Orientation of LiNC in 150 kV/cm and 800 GW/cm²

Treat LiNC as a rigid linear rotor with B = 13.26 GHz. A static field of 150 kV/cm acts on its dipole of 8.85 D, and a nonresonant laser of 800 GW/cm², polarized along that field, acts on its polarizability anisotropy of 1.6 Å³ (B3LYP/def2-TZVPPD). The coupling is 0.5034 GHz per D·kV/cm and 0.3163 GHz per Å³·GW/cm². In units of B, rounded, with constants dropped and nuclear spin ignored,

H = J² − 50.4 cos θ − 30.5 cos²θ,

where θ is the angle between axis and field. The angular momentum J has projection M = 1 on the field. Bound the lowest energy E in this sector, and its ⟨cos θ⟩. All claims are about this model, not about experiment.

Bounds, including derived ones and the tabulated min U and max U, are rounded outwards (lower ones down, upper ones up). Slacks come from the printed numbers.

Put c = cos θ and write the state's θ dependence as (1 − c²)^(1/2)f(c). Then H takes f to −(1 − c²)f″ + 4cf′ + (2 − 50.4c − 30.5c²)f. Dropping the derivatives gives E ≥ −78.90, from c = 1. The field-free state f = 1 has ⟨c⟩ = 0 and ⟨c²⟩ = 0.2, so E ≤ −4.10.

For f = exp(∫W dc) the local energy is

U = 2 − 50.4c − 30.5c² + 4cW − (1 − c²)(W′ + W²),

and Barta's inequalities put E between its least and greatest values on [−1, 1]. The least is concave in W, so finding a good polynomial W is a convex problem.

W = 6.66 gives U = −42.3556 − 23.76c + 13.8556c², with minimum −52.542 at c = 0.86.

W = 7.1264 − 0.505c gives U ≈ −48.28058 − 14.69674c + 17.50555c² − 7.19766c³ + 0.25503c⁴, with minima −52.4152 at c = 0.79 and −52.4144 at c = 1.

W = 7.35082 − 0.9839c + 0.25807c² gives U ≈ −51.0506547 − 7.0479164c + 13.8529432c² − 12.4086935c³ + 4.6955113c⁴ − 0.5078301c⁵ + 0.0666001c⁶, with minima −52.402613 at c = 0.68 and −52.402606 at c = 0.91.

In the table, Ritz's upper bound uses a polynomial f of one degree more than W. Degree 25 gives E ≤ −52.40166131, which is 48.3 below the field-free state's energy. Slack is the distance from min U up to that bound, relative to 48.3. The moments are those of the dual optimum, an uncertified distribution on the lowest points of U.

degree of W | min U | slack | max U | Ritz | ⟨c⟩ | ⟨c²⟩ | time
0 | −52.55 | 0.31% | −4 | −28 | 0.861 | 0.741 | 30 ms
1 | −52.416 | 0.030% | −8 | −41 | 0.858 | 0.745 | 50 ms
2 | −52.40262 | 0.0020% | −12 | −47.9 | 0.858 | 0.745 | 80 ms
3 | −52.40180 | 0.00029% | −15 | −50.8 | 0.858 | 0.745 | 100 ms
5 | −52.4016640 | 5.6×10⁻⁶% | −21 | −52.310 | 0.858 | 0.745 | 200 ms

The state of degree 25 has ⟨c⟩ = 0.858 and ⟨c²⟩ = 0.745. Altogether −52.4016640 ≤ E ≤ −52.40166131, or about −694.8 GHz for LiNC. Barta's lower bound is closer than Ritz's upper one in every row. The constant W = 50.4/4 would make U flat, and the bound exact, if the cos²θ coupling were W² ≈ 159 in place of 30.5.

E is concave in the coupling x = 50.4 of cos θ, with slope −⟨cos θ⟩. Lower bounds on either side (each from its own W), with the Ritz bound at x (rounded up), therefore enclose the slope. W of degree 0 gives E ≥ −43.97 at x = 40.4 and E ≥ −61.19 at 60.4, so (−43.97 + 52.4)/10 ≤ ⟨cos θ⟩ ≤ (−52.4 + 61.19)/10, or 0.843 ≤ ⟨cos θ⟩ ≤ 0.879. W of degree 1 gives E ≥ −49.846 at x = 47.4 and E ≥ −54.992 at 53.4, so (−49.846 + 52.401)/3 ≤ ⟨cos θ⟩ ≤ (−52.401 + 54.992)/3, or 0.851 ≤ ⟨cos θ⟩ ≤ 0.864. W of degree 5 gives E ≥ −52.31591 at x = 50.3 and E ≥ −52.487427 at 50.5, so (−52.31591 + 52.401661)/0.1 ≤ ⟨cos θ⟩ ≤ (−52.401661 + 52.487427)/0.1, or 0.85751 ≤ ⟨cos θ⟩ ≤ 0.85766. The mean dipole of LiNC along the field is between 7.5889 and 7.5903 D.

Gaps and ratios use the printed bounds unless stated. Intermediate decimals and uncertified values are each rounded from full precision. The final lower bound is the table's at degree 5.